Young-diagram inequalities for an SU(5) strip with three sites, one triangle and one square per cell

For each n ∈ ℤ, the sites aₙ, bₙ and cₙ have five states (colours), P swaps two sites, and

H = Σₙ [P(aₙ, bₙ) + P(aₙ, cₙ) + P(cₙ, aₙ₊₁) + P(aₙ, aₙ₊₁) + P(bₙ, bₙ₊₁)].

Bound the ground-state energy per cell, e, in exact rationals.

Bounds are rounded outwards (lower ones down, upper ones up), but values after ≈ are rounded to the nearest. The gap and percentages come from the printed bounds.

Averaged over n, let x = ⟨P(aₙ, bₙ)⟩, y = ⟨P(aₙ, cₙ) + P(cₙ, aₙ₊₁)⟩/2, z = ⟨P(aₙ, aₙ₊₁)⟩ and u = ⟨P(bₙ, bₙ₊₁)⟩, so that e = x + 2y + z + u. A block here is two groups of sites, with one coupling inside each and one between them. The sum P(A) of all swaps in a group equals Σ(column − row) over the boxes of its Young diagram, which has at most five rows and is written by row lengths. The swaps across are P(A; B) = P(A ∪ B) − P(A) − P(B), and α⊗β → γ gives the diagrams of A, B and A ∪ B. A block's lowest level, averaged over its images under the lattice's symmetries, is a linear inequality on the means, and a linear program combines these.

Single bonds give x ≥ −1, y ≥ −1, z ≥ −1 and u ≥ −1, so e ≥ −1 − 2 − 1 − 1 = −5. Such blocks of three, four or five gain nothing in x, y, z and u alone.

Blocks of up to six sites:
- P(a₁, c₁, b₂, c₂, a₃; a₂) is least for [2111]⊗[1] → [21111], at −9 + 5 = −4, so x + 2y + 2z ≥ −4 (the last optimum had −5).
- 2P(a₁, a₂; c₁) − P(a₁, a₂) is least for [11]⊗[1] → [111], at 2(−3 + 1) − (−1) = −3, tied with [2]⊗[1] → [21], so 4y − z ≥ −3.
Then e = (2/5)x + (3/5)(x + 2y + 2z) + (1/5)(4y − z) + u ≥ −2/5 − 12/5 − 3/5 − 1 = −22/5 = −4.4. An optimal point is x = −1, y = −9/10, z = −3/5, u = −1.

Bring in the uncoupled p = ⟨P(bₙ, cₙ) + P(cₙ, bₙ₊₁)⟩/2 and q = ⟨P(bₙ, bₙ₊₂)⟩, which must cancel in the end:
- P(b₁, b₂, c₂, a₃; a₂, b₃) − P(a₂, b₃) is least for [1111]⊗[2] → [21111], at (−9 + 6 − 1) − 1 = −5, tied with [211]⊗[11] → [21111], [211]⊗[2] → [2211] and [22]⊗[2] → [222], so 2x + y + z + u + p + q ≥ −5.
- 2P(b₁, c₁; a₁) − P(b₁, c₁) is least for [11]⊗[1] → [111], at 2(−3 + 1) − (−1) = −3, tied with [2]⊗[1] → [21], so 2x + 2y − p ≥ −3.
- 2P(b₁, b₃; b₂) − P(b₁, b₃) is least for [11]⊗[1] → [111], at 2(−3 + 1) − (−1) = −3, tied with [2]⊗[1] → [21], so 4u − q ≥ −3.
Then e = (17/33)(x + 2y + 2z) + (4/33)(2x + y + z + u + p + q) + (4/33)(2x + 2y − p) + (5/33)(4y − z) + (13/33)u + (4/33)(4u − q) ≥ −68/33 − 20/33 − 4/11 − 5/11 − 13/33 − 4/11 = −140/33 ≈ −4.2424. An optimal point is x = −20/33, y = −31/33, z = −25/33, u = −1, p = −1/11, q = −1.

Bring in the uncoupled r = ⟨P(cₙ, cₙ₊₁)⟩, which must cancel in the end:
- 3P(c₁, b₂, c₂; a₂) − P(c₁, b₂, c₂) is least for [111]⊗[1] → [1111], at 3(−6 + 3) − (−3) = −6, tied with [21]⊗[1] → [211] and [3]⊗[1] → [31], so 3x + 6y − 2p − r ≥ −6.
- P(c₁, a₂, b₂, a₃, c₃; c₂) is least for [2111]⊗[1] → [21111], at −9 + 5 = −4, so 2y + p + 2r ≥ −4.
Then e = (43/91)(x + 2y + 2z) + (12/91)(2x + y + z + u + p + q) + (8/91)(3x + 6y − 2p − r) + (1/13)(4y − z) + (4/91)(2y + p + 2r) + (31/91)u + (12/91)(4u − q) ≥ −172/91 − 60/91 − 48/91 − 3/13 − 16/91 − 31/91 − 36/91 = −384/91 ≈ −4.2198. An optimal point is x = −50/91, y = −86/91, z = −71/91, u = −1, p = −16/91, q = −1, r = −88/91.

All two-group blocks of up to six among seven consecutive sites (ordered a₁, b₁, c₁, a₂, …), with 13 unknowns, give e ≥ −4.2078 from 11 inequalities, a separate certificate that is not printed. The uncoupled p, q and r were picked with hindsight, by trying subsets of the means in this program's certificate.

From above, take products of antisymmetrized blocks. A swap is −1 inside one, and between blocks its mean is the chance of equal colours. Periods of 1, 2, 3 and 4 cells were searched.
- Single sites, repeated every two cells: give colour 1 to a₁, b₂, colour 2 to b₁, c₁, c₂ and colour 3 to a₂. Then x = 0, y = 0, z = 0 and u = 0, so e ≤ 0.
- Pairs, repeated every four cells: antisymmetrize b₁b₂ in colours {1, 2}, c₁a₂ in colours {1, 3}, c₂a₃ in colours {2, 4}, b₃b₄ in colours {3, 5}, c₃a₄ in colours {1, 3} and c₄a₅ in colours {4, 5}. Then x = (2×0 + 2×1/4)/4 = 1/8, y = (−4×1 + 4×0)/8 = −1/2, z = 0 and u = (−2×1 + 2×0)/4 = −1/2, so e ≤ −11/8 = −1.375.
- Up to five sites, repeated every two cells: antisymmetrize a₁b₁c₁a₂b₂ in a singlet; give colour 1 to c₂. Then x = −1, y = (−2×1 + 2×1/5)/4 = −2/5, z = (−1 + 1/5)/2 = −2/5 and u = (−1 + 1/5)/2 = −2/5, so e ≤ −13/5 = −2.6.

Numerically, weighted clusters of 7 sites certify e ≥ −3.969 (0.2 s for the best cluster tried), and a matrix-product state of bond dimension 32 certifies e ≤ −2.978 (16 s). The gap between the rational bounds −4.2078 (from all two-group blocks) and −13/5 is 1.61, about 40% of the best upper bound's depth below the infinite-temperature energy of 1.

The matrix-product state has x = −0.799, y = −0.655, z = −0.414, u = −0.456, p = −0.291, q = 0.235 and r = 0.004 (uncertified).